Lower bounds from smaller clusters, for t d p K⁻ K⁻

Five point charges move in continuous three-dimensional space, with H = Σ pᵢ²/2mᵢ + Σᵢ<ⱼ qᵢqⱼ/rᵢⱼ and ħ = 1. Particles 1 to 5 are t, d, p, K⁻, K⁻, with charges +1, +1, +1, −1, −1 and masses 26.58, 17.75, 8.88, 4.672, 4.672 in muon masses, so that energies are in muonic hartree. Only Coulomb forces act, and nothing decays. E is the bottom of the spectrum, at zero total momentum, with identical particles symmetric in space. Labels such as 14 name groups of particles. Bound E by splitting H.

Bounds are rounded outwards (lower ones down, upper ones up), with each ν in the sums over pairs rounded down. Gaps, and percentages of them, come from the printed numbers.

If H is split into pieces, E is at least the sum of their ground energies. An attraction −g/r with kinetic energy νk²/2, where the momentum k is conjugate to the separation, has the ground energy −g²/(2ν). An isolated pair has ν = 1/mᵢ + 1/mⱼ:
attracting pairs | g | ν | energy alone
14, 15 | 1 | 1/26.58 + 1/4.672 | −1.987
24, 25 | 1 | 1/17.75 + 1/4.672 | −1.849
34, 35 | 1 | 1/8.88 + 1/4.672 | −1.531

Drop the repulsions (12, 13, 23, 45) and divide each particle's kinetic energy equally among its attractions. Rounded down, the pairs get ν₁₄ = ν₁₅ = 0.09015; ν₂₄ = ν₂₅ = 0.09951; ν₃₄ = ν₃₅ = 0.1276, so E ≥ −½[2 × 1/0.09015 + 2 × 1/0.09951 + 2 × 1/0.1276] ≥ −28.979. Better, particle 1 gives 0.5 to 14 and 0.5 to 15; 2 gives 0.5 to 24 and 0.5 to 25; 3 gives 0.5 to 34 and 0.5 to 35; 4 gives 0.41 to 14, 0.36 to 24 and 0.23 to 34; 5 gives 0.41 to 15, 0.36 to 25 and 0.23 to 35. Then ν₁₄ = ν₁₅ = 0.1065; ν₂₄ = ν₂₅ = 0.1052; ν₃₄ = ν₃₅ = 0.1055, and E ≥ −½[2 × 1/0.1065 + 2 × 1/0.1052 + 2 × 1/0.1055] ≥ −28.375.

At zero total momentum p₁ can be eliminated, and any combination Σcₙpₙ with cⱼ − cᵢ = 1 (and c₁ = 0) is conjugate to the separation of i and j. A semidefinite program picks
k₁₄ = 0.365p₂ + 0.378p₃ + p₄ + 0.244p₅, ν₁₄ = 0.1497
k₁₅ = 0.365p₂ + 0.378p₃ + 0.244p₄ + p₅, ν₁₅ = 0.1497
k₂₄ = −0.416p₂ + 0.02p₃ + 0.584p₄ − 0.111p₅, ν₂₄ = 0.1561
k₂₅ = −0.416p₂ + 0.02p₃ − 0.111p₄ + 0.584p₅, ν₂₅ = 0.1561
k₃₄ = 0.006p₂ − 0.551p₃ + 0.449p₄ − 0.096p₅, ν₃₄ = 0.1762
k₃₅ = 0.006p₂ − 0.551p₃ − 0.096p₄ + 0.449p₅, ν₃₅ = 0.1762
To three decimals, Σνk² is 0.094p₂² + 0.15p₃² + 0.251p₄² + 0.251p₅² + 0.075p₂·p₃ + 0.075p₂·p₄ + 0.075p₂·p₅ + 0.075p₃·p₄ + 0.075p₃·p₅ + 0.075p₄·p₅, and twice the kinetic energy is 0.094p₂² + 0.15p₃² + 0.252p₄² + 0.252p₅² + 0.075p₂·p₃ + 0.075p₂·p₄ + 0.075p₂·p₅ + 0.075p₃·p₄ + 0.075p₃·p₅ + 0.075p₄·p₅. Unrounded, the latter minus the former is positive semidefinite. So E ≥ −½[2 × 1/0.1497 + 2 × 1/0.1561 + 2 × 1/0.1762] ≥ −18.762.

A triple can also keep part of a repulsion. Each takes a positive part of the kinetic form, which fixes its three ν (rounded here, with their shares of the isolated values; the rest of each is spent in triples that lack that pair). Its energy is at least inf (hφ)/φ for its Hamiltonian h and any φ > 0 (Barta). Here log φ is a polynomial of 255 terms in compactified distances, and Bernstein expansions verify the infimum. With optimized shares:
145: potential −0.23/r₁₄ − 0.23/r₁₅ + 0.3/r₄₅, with ν₁₄ = 0.04579 (18%), ν₁₅ = 0.04579 (18%), ν₄₅ < 0.00001. Its pair 14 alone would have −0.5776, and the triple is above −0.5786.
245: potential −0.31/r₂₄ − 0.31/r₂₅ + 0.4/r₄₅, with ν₂₄ = 0.06514 (24%), ν₂₅ = 0.06514 (24%), ν₄₅ < 0.00001. Its pair 24 alone would have −0.7376, and the triple is above −0.7389.
345: potential −0.23/r₃₄ − 0.23/r₃₅ + 0.3/r₄₅, with ν₃₄ = 0.06543 (20%), ν₃₅ = 0.06543 (20%), ν₄₅ < 0.00001. Its pair 34 alone would have −0.4042, and the triple is above −0.4049.
124 (and likewise 125): potential −0.4/r₁₄ − 0.41/r₂₄ + 0.5/r₁₂, with ν₁₄ = 0.08950 (36%), ν₂₄ = 0.09403 (35%), ν₁₂ = 0.00006 (0.064%). Its pair 24 alone would have −0.8939, and the triple is above −0.8973.
134 (and likewise 135): potential −0.37/r₁₄ − 0.44/r₃₄ + 0.5/r₁₃, with ν₁₄ = 0.08107 (32%), ν₃₄ = 0.11465 (35%), ν₁₃ = 0.00290 (1.9%). Its pair 14 alone would have −0.8443, and the triple is above −0.8544.
234 (and likewise 235): potential −0.28/r₂₄ − 0.33/r₃₄ + 0.5/r₂₃, with ν₂₄ = 0.06273 (23%), ν₃₄ = 0.08713 (27%), ν₂₃ = 0.00200 (1.2%). Its pair 24 alone would have −0.6249, and the triple is above −0.6262.
So E ≥ −0.5786 − 0.7389 − 0.4049 − 2 × 0.8973 − 2 × 0.8544 − 2 × 0.6262 ≥ −6.479.

From above, 300 correlated Gaussians give E ≤ −4.130, in ball arithmetic. Relative to that energy:
pieces | E ≥ | gap | seconds
pairs, equal shares | −28.979 | 602% | –
pairs, tuned shares | −28.375 | 587% | –
pairs, mixed momenta | −18.762 | 354% | 0.04
triples | −6.479 | 57% | 160
Thus −6.479 ≤ E ≤ −4.130, from the row for triples. Triples close 84% of the gap that pairs leave.

The rest is uncertified. The triples' own trial energies add up to −6.446, so up to about 1.4% of their gap comes from bounding them, and the rest from the splitting. With the repulsions dropped, the best triples would give about −18.0. In the Gaussian state the repulsion is 1.81 (12), 1.27 (13), 1.21 (23) and 1.78 (45), or 41% of the pairs' gap of 14.632. Each triple's mean in that state exceeds its bound. The last column is the loss, relative to |E|, of the best splitting without that triple and its copies.
triple | mean | excess, over all copies | loss without it
145 | −0.3963 | 0.1823 | 9.4%
245 | −0.4676 | 0.2713 | 8.9%
345 | −0.0638 | 0.3411 | 5.0%
124 (×2) | −0.6935 | 0.4076 | 42%
134 (×2) | −0.6155 | 0.4778 | 29%
234 (×2) | −0.2922 | 0.6680 | 25%

The relaxations' optimal ⟨1/r⟩, beside the Gaussian state's:
pairs | coupling | pairs' optimum | triples' optimum | Gaussians
12 | +1 | dropped | 0.37 | 1.81
13 | +1 | dropped | 0.032 | 1.27
14, 15 | −1 | 6.68 | 2.5 | 2.88
23 | +1 | dropped | under 0.01 | 1.21
24, 25 | −1 | 6.41 | 2.4 | 2.64
34, 35 | −1 | 5.68 | 1.8 | 1.64
45 | +1 | dropped | under 0.01 | 1.78